Handy–Bessis bounds for the double well 0.5 cosh 3x − cosh 2x − 10 cosh x

A particle on the whole line has H = p² + V, with V = 0.5 cosh 3x − cosh 2x − 10 cosh x and ħ = 2m = 1. Bound the lowest level, E₀.

Bounds, including derived ones, are rounded outwards (lower ones down, upper ones up). Widths and widening factors come from the printed numbers.

In z = eˣ the potential is 0.25z³ − 0.5z² − 5z − 5z⁻¹ − 0.5z⁻² + 0.25z⁻³, and a prime is d/dx = z d/dz. The lowest state has no node, so μₜ = ∫zᵗψ dx are the moments of a positive measure. For a test function h, (H − E)h = R with
  R = −h″ + (0.25z³ − 0.5z² − 5z − 5z⁻¹ − 0.5z⁻² + 0.25z⁻³ − E)h.
At E = E₀, ∫Rψ dx = 0. Taking h = zᵗ for any integer t gives
  0.25μₜ₊₃ − 0.5μₜ₊₂ − 5μₜ₊₁ − [t² + E]μₜ − 5μₜ₋₁ − 0.5μₜ₋₂ + 0.25μₜ₋₃ = 0
With μ₀ = 1 and μ₋ₜ = μₜ, in terms of E, μ₁ and μ₂,
  μ₃ = 2E + 20μ₁ + 2μ₂
  μ₄ = 20 + 4E + 46μ₁ + 4Eμ₁ + 23μ₂
  μ₅ = 42 + 48E + 511μ₁ + 8Eμ₁ + 102μ₂ + 4Eμ₂
  μ₆ = 483 + 248E + 8E² + 2664μ₁ + 176Eμ₁ + 756μ₂ + 16Eμ₂
  μ₇ = 3086 + 1832E + 32E² + 18891μ₁ + 952Eμ₁ + 16E²μ₁ + 5066μ₂ + 204Eμ₂

Their Hankel matrix must be positive, also when weighted by z. Where that fails, some h has R > 0, which the integral above forbids at E₀. At E = −13,
  h = z³ − 15z² + 70z − 80 + 70z⁻¹ − 15z⁻² + z⁻³
  h″ = 9z³ − 60z² + 70z + 70z⁻¹ − 60z⁻² + 9z⁻³
  R = 0.25z⁶ − 4.25z⁵ + 20z⁴ + 24z³ − 432.5z² + 1275.75z − 1724.5 + 1275.75z⁻¹ − 432.5z⁻² + 24z⁻³ + 20z⁻⁴ − 4.25z⁻⁵ + 0.25z⁻⁶
R is positive for z > 0, with minimum 3.8 at z ≈ 0.359 and 2.78. As h > 0 too, the local energy E + R/h exceeds E, and E₀ > −13 (Barta).
At E = −11.58,
  h = z⁸ − 50z⁷ + 1070z⁶ − 12680z⁵ + 89900z⁴ − 384400z³ + 963660z² − 1449000z + 1775000 − 1449000z⁻¹ + 963660z⁻² − 384400z⁻³ + 89900z⁻⁴ − 12680z⁻⁵ + 1070z⁻⁶ − 50z⁻⁷ + z⁻⁸
  h″ = 64z⁸ − 2450z⁷ + 38520z⁶ − 317000z⁵ + 1438400z⁴ − 3459600z³ + 3854640z² − 1449000z − 1449000z⁻¹ + 3854640z⁻² − 3459600z⁻³ + 1438400z⁻⁴ − 317000z⁻⁵ + 38520z⁻⁶ − 2450z⁻⁷ + 64z⁻⁸
  R = 0.25z¹¹ − 13z¹⁰ + 287.5z⁹ − 3507.42z⁸ + 25331z⁷ − 103529.9z⁶ + 148455.85z⁵ + 743414.5z⁴ − 5084694.5z³ + 15173672.8z² − 27843630z + 33888640 − 27843630z⁻¹ + 15173672.8z⁻² − 5084694.5z⁻³ + 743414.5z⁻⁴ + 148455.85z⁻⁵ − 103529.9z⁻⁶ + 25331z⁻⁷ − 3507.42z⁻⁸ + 287.5z⁻⁹ − 13z⁻¹⁰ + 0.25z⁻¹¹
R is positive for z > 0, with minimum 210 at z ≈ 1.00. Also h > 0, so E₀ > −11.58.
At E = −10.8,
  h = z⁴ − 20z³ + 146z² − 440z + 508 − 440z⁻¹ + 146z⁻² − 20z⁻³ + z⁻⁴
  h″ = 16z⁴ − 180z³ + 584z² − 440z − 440z⁻¹ + 584z⁻² − 180z⁻³ + 16z⁻⁴
  R = 0.25z⁷ − 5.5z⁶ + 41.5z⁵ − 88.2z⁴ − 424z³ + 2928.3z² − 7315.25z + 9730.4 − 7315.25z⁻¹ + 2928.3z⁻² − 424z⁻³ − 88.2z⁻⁴ + 41.5z⁻⁵ − 5.5z⁻⁶ + 0.25z⁻⁷
R is positive for z > 0, with minimum 4.6 at z ≈ 1.00. Here h changes sign at z ≈ 0.201 and 4.98. Kept only where h < 0, so that hR < 0, the test function is a trial state of energy below E, so E₀ < −10.8.
The table has the best bounds found as more moments are used, each with an exactly checked h. Diagonalization guides the search for E. The interval's width is relative to the first excitation energy, E₁ − E₀ ≈ 1.15.

moments | matrix size | E₀ | width | seconds
z⁻³ to z³ | 4 | ≥ −14.55 | — | 0.02
z⁻⁴ to z⁴ | 5 | ≥ −14.55 | — | 0.02
z⁻⁵ to z⁵ | 6 | ≥ −13.85 | — | 0.02
z⁻⁶ to z⁶ | 7 | [−12.46, −9.73] | 2.4 | 0.03
z⁻⁷ to z⁷ | 8 | [−12.46, −11.04] | 1.2 | 0.03
z⁻⁸ to z⁸ | 9 | [−11.77, −11.04] | 0.63 | 0.04
z⁻¹⁰ to z¹⁰ | 11 | [−11.75, −11.45] | 0.26 | 0.05
z⁻¹² to z¹² | 13 | [−11.569, −11.541] | 0.024 | 0.07
z⁻¹⁴ to z¹⁴ | 15 | [−11.5506, −11.541] | 0.0083 | 0.1
z⁻¹⁶ to z¹⁶ | 17 | [−11.54752, −11.5462] | 0.0011 | 0.1

With moments from z⁻¹² to z¹²: leaving out the matrix weighted by z widens the interval to [−11.61, −11.44], by a factor of 6.1.

Let E* be the lowest level for V = 0.5 cosh 3x − 0.5 cosh 2x − 10 cosh x. With test functions h,
  R = −h″ + (0.25z³ − 0.25z² − 5z − 5z⁻¹ − 0.25z⁻² + 0.25z⁻³ − E)h
  0.25μₜ₊₃ − 0.25μₜ₊₂ − 5μₜ₊₁ − [t² + E]μₜ − 5μₜ₋₁ − 0.25μₜ₋₂ + 0.25μₜ₋₃ = 0
  μ₃ = 2E + 20μ₁ + μ₂
  μ₄ = 20 + 2E + 25μ₁ + 4Eμ₁ + 20μ₂
  μ₅ = 21 + 42E + 444μ₁ + 4Eμ₁ + 56μ₂ + 4Eμ₂
At E = −10.27,
  h = z⁵ − 30z⁴ + 353z³ − 2007z² + 5460z − 6340 + 5460z⁻¹ − 2007z⁻² + 353z⁻³ − 30z⁻⁴ + z⁻⁵
  h″ = 25z⁵ − 480z⁴ + 3177z³ − 8028z² + 5460z + 5460z⁻¹ − 8028z⁻² + 3177z⁻³ − 480z⁻⁴ + 25z⁻⁵
  R = 0.25z⁸ − 7.75z⁷ + 90.75z⁶ − 454.73z⁵ + 268.65z⁴ + 7683.06z³ − 38691.14z² + 90386.7z − 118531.8 + 90386.7z⁻¹ − 38691.14z⁻² + 7683.06z⁻³ + 268.65z⁻⁴ − 454.73z⁻⁵ + 90.75z⁻⁶ − 7.75z⁻⁷ + 0.25z⁻⁸
R is positive for z > 0, with minimum 15 at z ≈ 0.404 and 2.47. Also h > 0, so E* > −10.27.
At E = −10.08,
  h = z⁶ − 50z⁵ + 990z⁴ − 9800z³ + 50970z² − 132000z + 152760 − 132000z⁻¹ + 50970z⁻² − 9800z⁻³ + 990z⁻⁴ − 50z⁻⁵ + z⁻⁶
  h″ = 36z⁶ − 1250z⁵ + 15840z⁴ − 88200z³ + 203880z² − 132000z − 132000z⁻¹ + 203880z⁻² − 88200z⁻³ + 15840z⁻⁴ − 1250z⁻⁵ + 36z⁻⁶
  R = 0.25z⁹ − 12.75z⁸ + 255z⁷ − 2473.42z⁶ + 10983.5z⁵ − 2353.55z⁴ − 199181.25z³ + 947447.6z² − 2168770z + 2829435.8 − 2168770z⁻¹ + 947447.6z⁻² − 199181.25z⁻³ − 2353.55z⁻⁴ + 10983.5z⁻⁵ − 2473.42z⁻⁶ + 255z⁻⁷ − 12.75z⁻⁸ + 0.25z⁻⁹
R is positive for z > 0, with minimum 72 at z ≈ 0.278 and 3.60. Here h changes sign at z ≈ 0.157 and 6.37, so E* < −10.08.
Moments from z⁻¹⁶ to z¹⁶ put E* in [−10.16759, −10.16694], and E* − E₀ in [1.37861, 1.38058].